A one-dimensional cluster A₂B₂ with contact forces

The real line holds two bosons A of mass 1 and two bosons B of mass 2. H = Σpᵢ²/2mᵢ + Σgᵢⱼδ(xᵢ − xⱼ) over six pairs (ħ = 1), where g(AA) = −2, g(AB) = −1 and g(BB) = −2. Is A₂B₂ stable, and where is the bottom E of its spectrum?

Decimal bounds, including those on the margin of stability, are rounded outwards (lower ones down, upper ones up). Percentages come from the printed bounds.

A pair of reduced mass μ has the cusp exp(−κ|x|), with κ = −μg: κ(AA) = 2 × 1/2 = 1, κ(AB) = 1 × 2/3 = 2/3 and κ(BB) = 2 × 1 = 2. So A₂ is bound at −½ × 1 × 2 = −1, AB is bound at −½ × 2/3 × 1 = −1/3 and B₂ is bound at −½ × 2 × 2 = −2.

Hall–Post: the internal kinetic energy is the sum of the pairs' relative ones with weights (mᵢ + mⱼ)/6, and each weight divides that pair's energy. That gives E ≥ −1/(1/3) − 4 × (1/3)/(1/2) − 2/(2/3) = −26/3 ≥ −8.6667.

Barta: E is at least the least Hψ/ψ of any positive ψ. The product ψ of the six cusps cancels every δ, and decays in each gap at the rate a = Σκ of the pairs spanning it. With vᵢ = −∂ᵢ ln ψ/mᵢ, the four orderings up to reflection have
ordering | a | v | Hψ/ψ = −Σ½mv² | probability
AABB | 7/3, 8/3, 10/3 | −7/3, −1/3, −1/3, 5/3 | −49/18 − 1/18 − 1/9 − 25/9 = −17/3 | 455/1033
ABAB | 7/3, 13/3, 10/3 | −7/3, −1, 1, 5/3 | −49/18 − 1 − 1/2 − 25/9 = −7 | 280/1033
ABBA | 7/3, 13/3, 7/3 | −7/3, −1, 1, 7/3 | −49/18 − 1 − 1 − 49/18 = −67/9 | 200/1033
BAAB | 10/3, 13/3, 10/3 | −5/3, −1, 1, 5/3 | −25/9 − 1/2 − 1/2 − 25/9 = −59/9 | 98/1033
The least value, in ABBA, proves E ≥ −67/9 ≥ −7.4445. The probabilities go as 1/Πa, halved for ABBA and BAAB with no separate mirror image, and averaging gives E ≤ −20009/3099 ≤ −6.4565.

The v need not be a gradient. Squaring ∂ᵢ + mᵢvᵢ proves E ≥ −max Σ½mv² whenever the separation speeds of two neighbours, before and after their exchange, add up to at least −2g: 4 for AA, 2 for AB and 4 for BB. The optimum rounds to this, with v reversed and negated in mirror images.
ordering | v | Σ½mv²
AABB | −2.53, −0.53, −0.24, 1.76 | 6.4961
ABAB | −2.26, −0.92, 0.79, 1.67 | 6.50115
ABBA | −2.12, −1, 1, 2.12 | 6.4944
BAAB | −1.66, −1, 1, 1.66 | 6.5112
In AABB, for instance, AA has 2 × 2 = 4, AB has 0.29 + 1.71 = 2 with ABAB and BB has 2 × 2 = 4. Hence E ≥ −6.5112.

For an upper bound, let the rate in a gap depend freely on the two groups that it separates: a = 2.3 for A–AB₂, 3.4 for B–A₂B, 2.9 for A₂–B₂ and 4.3 for AB–AB.
ordering | probability | v | Σ½mv² | contacts Σga
AABB | 0.4165 | −2.3, −0.6, −0.25, 1.7 | 5.778 | −4.6 − 2.9 − 6.8 = −14.3
ABAB | 0.2809 | −2.3, −1, 0.9, 1.7 | 6.940 | −2.3 − 4.3 − 3.4 = −10
ABBA | 0.2076 | −2.3, −1, 1, 2.3 | 7.290 | −2.3 − 8.6 − 2.3 = −13.2
BAAB | 0.0950 | −1.7, −0.9, 0.9, 1.7 | 6.590 | −3.4 − 8.6 − 3.4 = −15.4
The unrounded entries give E ≤ −6.4730, and sums of 3, 8 and 24 such functions, with identical particles told apart and then symmetrized, give −6.4791, −6.4853 and −6.4865 (1.0 s).

Against E ≤ −6.4865, relative gaps are 34% for Hall–Post, 15% for Barta and 0.19% for the unrounded v, whose bound is −6.4987 (10 ms). Uncertified, the optimum's multipliers (and the trial state) give probability 0.388 (0.403) to AABB, 0.288 (0.282) to ABAB and 0.226 (0.217) to ABBA, the trial state's three likeliest orderings, while ⟨δ⟩ is 1.40 (1.39) for AA, 1.40 (1.40) for AB and 2.30 (2.30) for BB.

The same bound on the fragments gives thresholds of at least −3.2034 for A + AB₂, −3 for A₂ + B₂, at least −2.1672 for B + A₂B and −2/3 for AB + AB. So A₂B₂ is stable, by at least 3.2831, or about 51% of |E|.